A one-dimensional mixture of three Bose gases and one Fermi gas with contact repulsion

Spinless particles fill an infinite line, with ħ = 1, total density 1 and pair potentials λc δ(x − x′). We bound the ground-state energy per particle, E, at λ = 0.05, 0.1, 1 and 10.

Species | Density | Mass | c with A | c with B | c with C | c with D
A (boson) | 0.1 | 1 | 2 | 3 | 1 | 1
B (boson) | 0.4 | 1 | 3 | 3 | 1 | 0
C (boson) | 0.1 | 2 | 1 | 1 | 4 | 3
D (fermion) | 0.4 | 1 | 1 | 0 | 3 | –

Bounds on E and e(γ) are rounded outwards (lower ones down, upper ones up). Gaps come from the printed numbers.

A Lieb–Liniger gas of density n, inverse mass μ and coupling g has the energy density μn³e(γ)/2, with γ = g/(μn). Here e rises from γ at weak coupling to π²/3, and is enclosed from its integral equation, at the unrounded γ. The lowest state of any symmetry is bosonic, so this is a lower bound for any set of species that share μ and g. Split H into such pieces, where the μ's of those that hold a species add to at most its 1/mass, and the g's of those that hold a pair to at most its λc. The pieces' energies add to a lower bound. Like fermions never meet, so their coupling counts as ∞.

λ | Piece | n | μ | g | γ | e(γ) ≥ | Energy
0.05 | ABC | 0.6 | 0.4 | 0.05 | 0.208 | 0.17077 | 0.00738
0.05 | AB | 0.5 | 0.34 | 0.05 | 0.294 | 0.23199 | 0.00493
0.05 | CD | 0.5 | 0.029 | 0.15 | 10.3 | 2.3345 | 0.00423
0.05 | B | 0.4 | 0.26 | 0.05 | 0.481 | 0.35411 | 0.00295
0.05 | D | 0.4 | 0.971 | ∞ | ∞ | 3.2898 | 0.10222
So E ≥ 0.1217. Unused coupling: AB 0.05, AD 0.05.
0.1 | ABC | 0.6 | 0.42 | 0.1 | 0.397 | 0.3008 | 0.01364
0.1 | AB | 0.5 | 0.34 | 0.1 | 0.588 | 0.4189 | 0.00890
0.1 | CD | 0.5 | 0.057 | 0.3 | 10.5 | 2.346 | 0.00836
0.1 | B | 0.4 | 0.24 | 0.1 | 1.04 | 0.6593 | 0.00506
0.1 | D | 0.4 | 0.943 | ∞ | ∞ | 3.289 | 0.09925
So E ≥ 0.1352. Unused coupling: AB 0.1, AD 0.1.
1 | ABC | 0.6 | 0.31 | 1 | 5.38 | 1.828 | 0.0612
1 | AB | 0.5 | 0.45 | 1 | 4.44 | 1.671 | 0.0470
1 | CD | 0.5 | 0.185 | 3 | 32.4 | 2.920 | 0.0338
1 | B | 0.4 | 0.24 | 1 | 10.4 | 2.339 | 0.0180
1 | D | 0.4 | 0.815 | ∞ | ∞ | 3.289 | 0.0858
So E ≥ 0.245. Unused coupling: AB 1, AD 1.
10 | ABC | 0.6 | 0.5 | 10 | 33.3 | 2.929 | 0.1582
10 | AB | 0.5 | 0.497 | 9.95 | 40.0 | 2.985 | 0.0927
10 | AD | 0.5 | 0.0027 | 0.05 | 37.0 | 2.962 | 0.0005
10 | B | 0.4 | 0.003 | 10.05 | 8380 | 3.288 | 0.0003
10 | D | 0.4 | 0.9973 | ∞ | ∞ | 3.289 | 0.1050
So E ≥ 0.356. Unused coupling: AB 10.05, AD 9.95, CC 30, CD 30.

From above, a group of species shares one Lieb–Liniger wavefunction, with μ averaged over its particles and g over its pairs. Groups that overlap are independent, and add the mean field λc n n′ for each two of their species. Separate domains divide the line; n is then the density inside one, and its energy is weighted by its share.

λ | Group | Domain (share) | n | μ | g | γ | e(γ) ≤ | Energy
0.05 | AB | 1 (1) | 0.5 | 1 | 0.148 | 0.296 | 0.2334 | 0.01459
0.05 | C | 1 (1) | 0.1 | 0.5 | 0.2 | 4.00 | 1.585 | 0.00040
0.05 | D | 1 (1) | 0.4 | 1 | ∞ | ∞ | 3.290 | 0.10528
Mean field adds 0.01050, so E ≤ 0.1308.
0.1 | AB | 1 (1) | 0.5 | 1 | 0.296 | 0.592 | 0.4212 | 0.02633
0.1 | C | 1 (1) | 0.1 | 0.5 | 0.4 | 8.00 | 2.147 | 0.00054
0.1 | D | 1 (1) | 0.4 | 1 | ∞ | ∞ | 3.290 | 0.10528
Mean field adds 0.02100, so E ≤ 0.1532.
1 | A | 1 (0.19) | 10/19 | 1 | 2 | 3.80 | 1.543 | 0.0214
1 | C | 1 (0.19) | 10/19 | 0.5 | 4 | 15.2 | 2.580 | 0.0179
1 | B | 2 (0.81) | 40/81 | 1 | 3 | 6.08 | 1.929 | 0.0941
1 | D | 2 (0.81) | 40/81 | 1 | ∞ | ∞ | 3.290 | 0.1605
Mean field adds 0.0526, so E ≤ 0.347.
10 | A | 1 (0.14) | 5/7 | 1 | 20 | 28.0 | 2.869 | 0.0732
10 | B | 2 (0.74) | 20/37 | 1 | 30 | 55.5 | 3.066 | 0.1792
10 | D | 2 (0.74) | 20/37 | 1 | ∞ | ∞ | 3.290 | 0.1923
10 | C | 3 (0.12) | 5/6 | 0.5 | 40 | 96.0 | 3.158 | 0.0548
So E ≤ 0.500.

Method | λ = 0.05 | λ = 0.1 | λ = 1 | λ = 10
E ≥, pieces of one species (0.03 s per λ) | 0.1151 | 0.1226 | 0.174 | 0.207
E ≥, pieces of up to two species (0.09 s) | 0.1212 | 0.1342 | 0.242 | 0.339
E ≥, pieces of up to three species (0.1 s) | 0.1217 | 0.1352 | 0.245 | 0.356
E ≥, pieces of up to four species (0.1 s) | 0.1217 | 0.1352 | 0.245 | 0.356
E ≤, all independent | 0.1317 | 0.1557 | 0.505 | 3.508
E ≤, one group | 1.5627 | 1.5627 | 1.563 | 1.563
E ≤, all apart | 0.2816 | 0.3628 | 0.904 | 1.433
E ≤, best grouping | 0.1308 | 0.1532 | 0.347 | 0.500
best gap/upper bound | 7.0% | 12% | 29% | 29%